Casimir inequalities for a spin-(½, 1, ½, 3/2) Heisenberg strip with four sites, one square and two pentagons per cell

Each cell n ∈ ℤ has spins aₙ, bₙ, cₙ and dₙ of lengths ½, 1, ½ and 3/2 (ħ = 1), and

H = Σₙ [aₙ·bₙ + aₙ·cₙ + aₙ·dₙ + cₙ·aₙ₊₁ + dₙ·aₙ₊₁ + bₙ·bₙ₊₁].

Bound the ground-state energy per cell, e, in exact rationals by adding angular momenta.

Bounds are rounded outwards (lower ones down, upper ones up), but a fraction's decimal after ≈ is rounded to the nearest. The gap and percentages come from the printed bounds, and the one after “at most” is rounded up.

Averaged over n, let x = ⟨aₙ·bₙ⟩, y = ⟨aₙ·cₙ + cₙ·aₙ₊₁⟩/2, z = ⟨aₙ·dₙ + dₙ·aₙ₊₁⟩/2 and u = ⟨bₙ·bₙ₊₁⟩, so that e = x + 2y + 2z + u. A block here is two groups of spins, with one coupling inside each and one between them. The pairs in a group of total length A add up to [A(A + 1) − Σs(s + 1)]/2, and groups of lengths A ≥ B have a scalar product in [−B(A + 1), AB]. A block's lowest level, averaged over its images under the lattice's symmetries, is a linear inequality on the means, and a linear program combines these.

Single bonds give x ≥ −1, y ≥ −3/4, z ≥ −5/4 and u ≥ −2, so e ≥ −1 − 3/2 − 5/2 − 2 = −7.

Blocks of three spins:
- a₁·(b₁ + c₁) ≥ −½×(3/2 + 1), so x + y ≥ −5/4 (the last optimum had −7/4).
- c₁·(a₁ + a₂) ≥ −½×(1 + 1), so y ≥ −1/2 (was −3/4).
- a₂·(d₁ + d₂) ≥ −½×(3 + 1), so z ≥ −1 (was −5/4).
- b₂·(b₁ + b₃) ≥ −1×(2 + 1), so u ≥ −3/2 (was −2).
Then e = (x + y) + y + 2z + u ≥ −5/4 − 1/2 − 2 − 3/2 = −21/4 = −5.25. An optimal point is x = −3/4, y = −1/2, z = −1, u = −3/2.

Blocks of four spins:
- a₂·(d₁ + b₂ + d₂) ≥ −½×(4 + 1), so x + 2z ≥ −5/2 (was −11/4).
- b₂·(b₁ + a₂ + b₃) ≥ −1×(5/2 + 1), so x + 2u ≥ −7/2 (was −15/4).
- a₂·(c₁ + d₁ + c₂) ≥ −½×(5/2 + 1), so 2y + z ≥ −7/4 (was −2).
Then e = (1/2)(x + 2z) + (1/2)(x + 2u) + (2y + z) ≥ −5/4 − 7/4 − 7/4 = −19/4 = −4.75. An optimal point is x = −2/3, y = −5/12, z = −11/12, u = −17/12.

Blocks of five spins:
- a₂·(c₁ + d₁ + b₂ + c₂) ≥ −½×(7/2 + 1), so x + 2y + z ≥ −9/4 (was −29/12).
- a₂·(d₁ + b₂ + c₂ + d₂) ≥ −½×(9/2 + 1), so x + y + 2z ≥ −11/4 (was −35/12).
- a₂·(c₁ + d₁ + c₂ + d₂) ≥ −½×(4 + 1), so y + z ≥ −5/4 (was −4/3).
Then e = (1/4)(x + 2y + z) + (1/4)(x + y + 2z) + (1/2)(x + 2u) + (5/4)(y + z) ≥ −9/16 − 11/16 − 7/4 − 25/16 = −73/16 = −4.5625. An optimal point is x = −5/8, y = −3/8, z = −7/8, u = −23/16.

Blocks of six spins:
- a₂·(c₁ + d₁ + b₂ + c₂ + d₂) ≥ −½×(5 + 1), so x + 2y + 2z ≥ −3 (was −25/8).
Then e = (1/2)(x + 2y + 2z) + (1/2)(x + 2u) + (y + z) ≥ −3/2 − 7/4 − 5/4 = −9/2 = −4.5. An optimal point is x = −1/2, y = −1/2, z = −3/4, u = −3/2.

All two-group blocks of up to six among nine consecutive spins (ordered a₁, b₁, c₁, d₁, a₂, …), with 22 unknowns, give e ≥ −21/5 = −4.2 from 8 inequalities, a separate certificate that is not printed.

From above, take products of blocks in which two groups at full length are coupled to their least total spin. The projection theorem gives the moments, and a bond between blocks has their product. Periods of 1 and 2 cells were searched.
- Single spins, repeated every two cells: point a₁, a₂, b₂ up and b₁, c₁, d₁, c₂, d₂ down. Then x = (−1/2 + 1/2)/2 = 0, y = −1/4, z = −3/4 and u = −1, so e ≤ −3.
- Pairs: nothing lower was found.
- Up to five spins, repeated every two cells: couple c₁ + d₁ + c₂ + d₂ (spin 4) with a₂ to total spin 7/2, pointing down, so that, for example, ⟨c₁·a₂⟩ = −5/16, ⟨d₁·a₂⟩ = −15/16, ⟨cᶻ₁⟩ = −35/72, ⟨dᶻ₁⟩ = −35/24 and ⟨aᶻ₂⟩ = 7/18; point a₁, b₂ up and b₁ down. Then x = (−1/2 + 7/18)/2 = −1/18, y = (−2×35/144 − 2×5/16)/4 = −5/18, z = (−2×15/16 − 2×35/48)/4 = −5/6 and u = −1, so e ≤ −59/18 ≈ −3.2778.

Numerically, weighted clusters of 9 spins certify e ≥ −4.196 (0.1 s for the best cluster tried), and a matrix-product state of bond dimension 32 certifies e ≤ −3.937 (3 s). The gap between the rational bounds −21/5 (from all two-group blocks) and −59/18 is 0.922, about 23% of |e| ≈ 3.937. By the numerical bounds, the rational lower bound's own error is at most 29% of that gap.

The matrix-product state has x = −0.144, y = −0.303, z = −0.908 and u = −1.372 (uncertified). Its excess over −9/2, which includes its own error, is the sum of each inequality's slack times its multiplier:

inequality | slack | multiplier | product
x + 2y + 2z ≥ −3 | 0.434 | 1/2 | 0.217
x + 2u ≥ −7/2 | 0.612 | 1/2 | 0.306
y + z ≥ −5/4 | 0.039 | 1 | 0.039

These products, from the rounded means, add up to 0.562.